Two strictly correlated electrons in a triple dot

In the continuous plane, the density ρ is a sum of normalized Gaussians ∝ exp(−a|r − R|²) with centres R on the z axis: weight 0.7 with a = 1 at z = 0, weight 0.6 with a = 4 at z = 3 and weight 0.7 with a = 0.5 at z = 5. At distance d the two electrons repel with 1/d. V is the least mean repulsion of any plan, a joint distribution of their positions with density ρ.

Bounds on V are rounded outwards (lower ones down, upper ones up). Percentages come from the printed numbers.

Let s be the distance from the z axis. Each electron has ⟨z⟩ = 2.65, a variance of 4.99 in z, and ⟨s²⟩ = 0.563. The mean d² is at most 4(4.99 + 0.563), which would need a fixed centre of mass. As 1/d is falling and convex in d², V ≥ 0.212, which misses by 17% of V (in percentages, the best upper bound below stands for V). Independent electrons would repel by 0.735 (uncertified).

Putting them on opposite sides of the axis keeps ρ and maximizes d² = (z − z′)² + (s + s′)², which leaves a transport problem in the half-plane of (z, s). On a mesh, a plan that pairs cells gives an upper bound. A bilinear Kantorovich potential with u(r) + u(r′) ≤ 1/d everywhere gives V ≥ ∫ρu. Both allow for the curvature of 1/d, at most 2/d³, inside the cells, and for the density beyond the mesh.
cells | V ≥ | V ≤ | gap/V | time
18×6 | 0.2377 | 0.2581 | 8.0% | 0.1 s
30×10 | 0.2507 | 0.2559 | 2.0% | 0.3 s
48×16 | 0.25347 | 0.25506 | 0.62% | 2 s
72×24 | 0.25415 | 0.25479 | 0.25% | 25 s
108×36 | 0.254397 | 0.254664 | 0.10% | 370 s

Moving the dots, with their shapes fixed (72×24 cells):
centres | V ≥ | V ≤
0, 0.75, 1.25 | 0.5187 | 0.5213
0, 1.5, 2.5 | 0.4044 | 0.4059
0, 4.5, 7.5 | 0.1831 | 0.1836

The rest is uncertified, from the finest mesh. For an electron at a given z, the table has the density per unit length, the mean number to its left, its partner's mean position and distance, u on and off the axis, and half the Hartree potential on the axis, which an independent partner would give. Only the potentials' slopes are comparable.
z | per length | number to the left | partner's z | distance | u, s = 0 | u, s = 0.6 | ½v_H
−1 | 0.15 | 0.06 | 3.1 | 4.2 | −0.001 | −0.004 | 0.53
0 | 0.39 | 0.35 | 3.8 | 4.0 | 0.065 | 0.060 | 0.79
1 | 0.15 | 0.64 | 5.0 | 4.3 | 0.116 | 0.110 | 0.64
2 | 0.02 | 0.70 | 5.3 | 3.6 | 0.178 | 0.167 | 0.65
3 | 0.71 | 1.02 | −0.01 | 4.2 | 0.250 | 0.236 | 1.39
4 | 0.18 | 1.41 | 0.5 | 4.0 | 0.185 | 0.179 | 0.76
5 | 0.28 | 1.65 | 1.1 | 4.2 | 0.131 | 0.128 | 0.66
6 | 0.17 | 1.89 | 2.7 | 3.5 | 0.064 | 0.058 | 0.51

The plan has a correlation coefficient of −0.40 along the axis and −0.70 across it. Its mean d² is 15.89, against the limit of 22.2, and d has mean 3.967 and spread 0.39. With 0.69 electrons below z = 1.5, both lie on one side of it with probability 0.31; the least possible is 0.31, and independence gives 0.55.